A ladder of bounds on the lowest ¹Σ⁺ and ³Σ⁺ levels of LiHe₂⁵⁺ (line with spacings R and 3R/2, R = 1 bohr)

Two electrons move in the continuum around fixed nuclei: He(1), He(2) and Li lie on a line in that order, with spacings R and 3R/2, where R = 1. In atomic units Ĥ = h₁ + h₂ + 1/r₁₂, with h = −∇²/2 − 2/r_He(1) − 2/r_He(2) − 3/r_Li. Energies omit the nuclear repulsion, 4/1 + 6/1.5 + 6/2.5 = 10.4. The point group is C∞v, of whose rotations about the z axis only multiples of 45° are used to sort the states. In each of the sectors ¹Σ⁺ (totally symmetric) and ³Σ⁺, the levels are E₀ ≤ E₁ ≤ …, with each multiplet counted once. Enclose E₀.

Bounds are rounded outwards (lower ones and ρ down, upper ones up). Percentage gaps come from the printed numbers.

The simplest bound unites the centres. With the hydrogen-like g_A = −∇²/2 − 7/r_A, h = (2/7)g_He(1) + (2/7)g_He(2) + (3/7)g_Li, so dropping the repulsion and filling each g's shells gives at least −49 for singlets (1s²) and −30.625 for triplets (1s 2s). The states of h below −1.11 are counted by the eigenvalues above 1 of its Birman–Schwinger kernel. Expanding that in 1950 Sturmians, with a bound on the rest, shows that eigenvalue number 32 is at most 0.982, so there are only 31: 11×σ + 6×π + 3×δ + φ. Gaussian orbitals |i⟩ approximate those, and 2×π + 3×σ more allow for correlation. Bounds on their residuals prove h ≥ Σ eᵢ|i⟩⟨i| − 1.11(1 − P), where P projects on all 38. These are the main ones used below, with their radius about the centre of charge, their mean inverse distance from each kind of centre (which shows where they sit) and their e:

orbital | √⟨r²⟩ | ⟨1/r_He(1)⟩ | ⟨1/r_He(2)⟩ | ⟨1/r_Li⟩ | e
1σ | 1.17 | 0.48 | 0.86 | 2.69 | −6.734
2σ | 1.06 | 1.37 | 1.83 | 0.87 | −5.954
3σ | 1.38 | 1.69 | 1.26 | 0.68 | −4.220
4σ | 1.9 | 0.54 | 0.80 | 0.68 | −2.747
5σ | 2.2 | 0.44 | 0.61 | 0.84 | −2.494

¹Σ⁺ has 14·15/2 (σ⊗σ) + 8·9/2 (π⊗π) + 3·4/2 (δ⊗δ) + 1·2/2 (φ⊗φ) = 148 configurations. ³Σ⁺ has 14·13/2 (σ⊗σ) + 8·7/2 (π⊗π) + 3·2/2 (δ⊗δ) = 122 configurations. Without repulsion a configuration has its bare energy, the sum of its e. A state with an electron outside P is only known to lie above −6.734 − 1.11 = −7.844, a ceiling on every bound from these orbitals. Bazley's projection restores part of the repulsion: by Cauchy–Schwarz, 1/r₁₂ is at least the operator that is (Q r₁₂ Q)⁻¹ on a set Q of configurations and 0 elsewhere, so that replacement lowers every level.

Alone in Q, a configuration is lifted by 1/⟨r₁₂⟩, which is less than its true ⟨1/r₁₂⟩, while the others stay at their bare energies. The lowest few are:

sector | configuration | bare | ⟨r₁₂⟩ | bare + 1/⟨r₁₂⟩ | ⟨1/r₁₂⟩
¹Σ⁺ | (1σ)² | −6.734 − 6.734 = −13.468 | 0.8979 | −12.35 | 1.63
¹Σ⁺ | 1σ 2σ | −6.734 − 5.954 = −12.688 | 1.526 | −12.03 | 0.991
¹Σ⁺ | (2σ)² | −5.954 − 5.954 = −11.908 | 1.172 | −11.05 | 1.22
¹Σ⁺ | 1σ 3σ | −6.734 − 4.220 = −10.954 | 1.963 | −10.44 | 0.757
¹Σ⁺ | 2σ 3σ | −5.954 − 4.220 = −10.174 | 1.098 | −9.26 | 1.29
³Σ⁺ | 1σ 2σ | −6.734 − 5.954 = −12.688 | 1.887 | −12.16 | 0.590
³Σ⁺ | 1σ 3σ | −6.734 − 4.220 = −10.954 | 2.031 | −10.46 | 0.595
³Σ⁺ | 2σ 3σ | −5.954 − 4.220 = −10.174 | 1.570 | −9.54 | 0.772
³Σ⁺ | 1σ 4σ | −6.734 − 2.747 = −9.481 | 2.064 | −9.00 | 0.571
³Σ⁺ | 1σ 5σ | −6.734 − 2.494 = −9.228 | 1.845 | −8.69 | 0.687

With Q made of all configurations of the lowest orbitals (25 s in all), each sector's first two levels are bounded as follows:

orbitals | size of Q in ¹Σ⁺ | E₀ ≥ | E₁ ≥ | size of Q in ³Σ⁺ | E₀ ≥ | E₁ ≥
1 | 1 | −12.688 | −12.355 | 0 | −12.688 | −10.954
2 | 3 | −12.406 | −11.796 | 1 | −12.158 | −10.954
3 | 6 | −12.398 | −11.752 | 3 | −12.135 | −10.433
5 | 7 | −12.395 | −11.752 | 3 | −12.135 | −10.433
8 | 13 | −12.386 | −11.738 | 7 | −12.134 | −10.430
12 | 25 | −12.377 | −11.719 | 16 | −12.127 | −10.411
18 | 47 | −12.373 | −11.712 | 34 | −12.126 | −10.405
31 | 94 | −12.370 | −11.704 | 73 | −12.124 | −10.400
34 | 113 | −12.353 | −11.681 | 90 | −12.123 | −10.398
38 | 148 | −12.341 | −11.628 | 122 | −12.118 | −10.389

For a normalized ψ of K symmetrized correlated Gaussians, λ = ⟨Ĥ⟩ is an upper bound and r = (Ĥ − λ)ψ is the residual. If λ < ρ ≤ E₁, then (Ĥ − E₀)(Ĥ − ρ) ≥ 0, which gives Temple's E₀ ≥ λ − ‖r‖²/(ρ − λ). Even with half its kinetic energy, h is certified to stay above −12.9. So with T the electrons' kinetic energy and any s > 0, Ĥ + c ≥ (T + s)/2 for c = 25.8 + s/2. Dividing the product by Ĥ + c discounts the residual's short wavelengths, and gives the weighted bound E₀ ≥ λ − μ(ρ + c)/(ρ − λ) for a certified μ ≥ 2⟨r|(T + s)⁻¹|r⟩. Both norms are rounded up far enough to cover the rounding of λ.

¹Σ⁺ has ρ = −11.628, s = 5 and c = 28.3:

K | λ | ‖r‖² | μ | Temple's bound | weighted bound | seconds
4 | −11.949 | 28.2 | 0.527 | −99.8 | −39.321 | 0.09
8 | −12.189 | 21.7 | 0.198 | −50.9 | −18.074 | 0.2
16 | −12.278 | 12.5 | 0.0595 | −31.6 | −13.805 | 0.5
32 | −12.300 | 7.10 | 0.0137 | −22.9 | −12.640 | 1
64 | −12.3056 | 3.39 | 0.00166 | −17.31 | −12.3465 | 2.5
128 | −12.30629 | 1.30 | 0.000141 | −14.23 | −12.30976 | 7.8
256 | −12.306347 | 0.452 | 1.22×10⁻⁵ | −12.973 | −12.306647 | 29

In the last row ρ − λ = 0.678347, so the weighted bound subtracts 1.22×10⁻⁵·16.672/0.678347 ≤ 0.000300.

³Σ⁺ has ρ = −10.389, s = 5 and c = 28.3:

K | λ | ‖r‖² | μ | Temple's bound | weighted bound | seconds
4 | −11.875 | 29.3 | 0.440 | −31.6 | −17.179 | 0.08
8 | −12.034 | 17.6 | 0.139 | −22.8 | −13.548 | 0.2
16 | −12.094 | 11.6 | 0.0314 | −18.90 | −12.424 | 0.4
32 | −12.1070 | 5.46 | 0.00565 | −15.29 | −12.1660 | 1
64 | −12.10910 | 2.34 | 0.000660 | −13.47 | −12.11598 | 2.5
128 | −12.109339 | 0.927 | 5.70×10⁻⁵ | −12.649 | −12.109933 | 7.9
256 | −12.1093589 | 0.342 | 5.77×10⁻⁶ | −12.309 | −12.1094190 | 29

In the last row ρ − λ = 1.7203589, so the weighted bound subtracts 5.77×10⁻⁶·17.911/1.7203589 ≤ 0.0000601.

Here are the lower bounds together. In brackets is each one's gap to the best upper bound, relative to the ionization energy (the ion's ground energy, from a separate trial function, less this level's upper bound: −6.733 + 12.306 = 5.573 for ¹Σ⁺, −6.733 + 12.109 = 5.376 for ³Σ⁺).

method | ¹Σ⁺ | ³Σ⁺
united centres | −49 (658%) | −30.625 (344%)
bare | −13.468 (21%) | −12.688 (11%)
Bazley, one configuration | −12.688 (6.8%) | −12.158 (0.90%)
Bazley, 38 orbitals | −12.341 (0.62%) | −12.118 (0.16%)
Temple | −12.973 (12%) | −12.309 (3.7%)
weighted | −12.306647 (0.0054%) | −12.1094190 (0.0011%)
E₀ ∈ | [−12.306647, −12.306347] | [−12.1094190, −12.1093589]

³Σ⁺ − ¹Σ⁺ is in [0.1969280, 0.1972881], and the first row whose bound on ³Σ⁺ proves that order is "Bazley, one configuration". Adding 10.4 for the centres puts ¹Σ⁺ above −1.907, at least 5.315 above separated ground-state Li⁺ + He²⁺ + He²⁺ (at most −(3 − 5/16)² ≤ −7.222, by a screened 1s² trial function). Adding 10.4 for the centres puts ³Σ⁺ above −1.710, at least 4.790 above separated ground-state Li²⁺ + He⁺ + He²⁺ (−9/2 − 2 = −6.5). The lowest triplet is ³Σ⁺, as the same methods give ³Π ≥ −9.445, ³Δ ≥ −8.330 and at least −7.844 in every other sector. The last trial functions have these means, which are not bounds (Σ runs over the electrons, and equivalent centres are averaged):

state | kinetic energy | r₁₂ | 1/r₁₂ | Σ1/r_He(1) | Σ1/r_He(2) | Σ1/r_Li
¹Σ⁺ | 6.410 | 1.66 | 0.780 | 1.643 | 2.527 | 3.718
³Σ⁺ | 7.035 | 1.98 | 0.559 | 1.948 | 2.584 | 3.547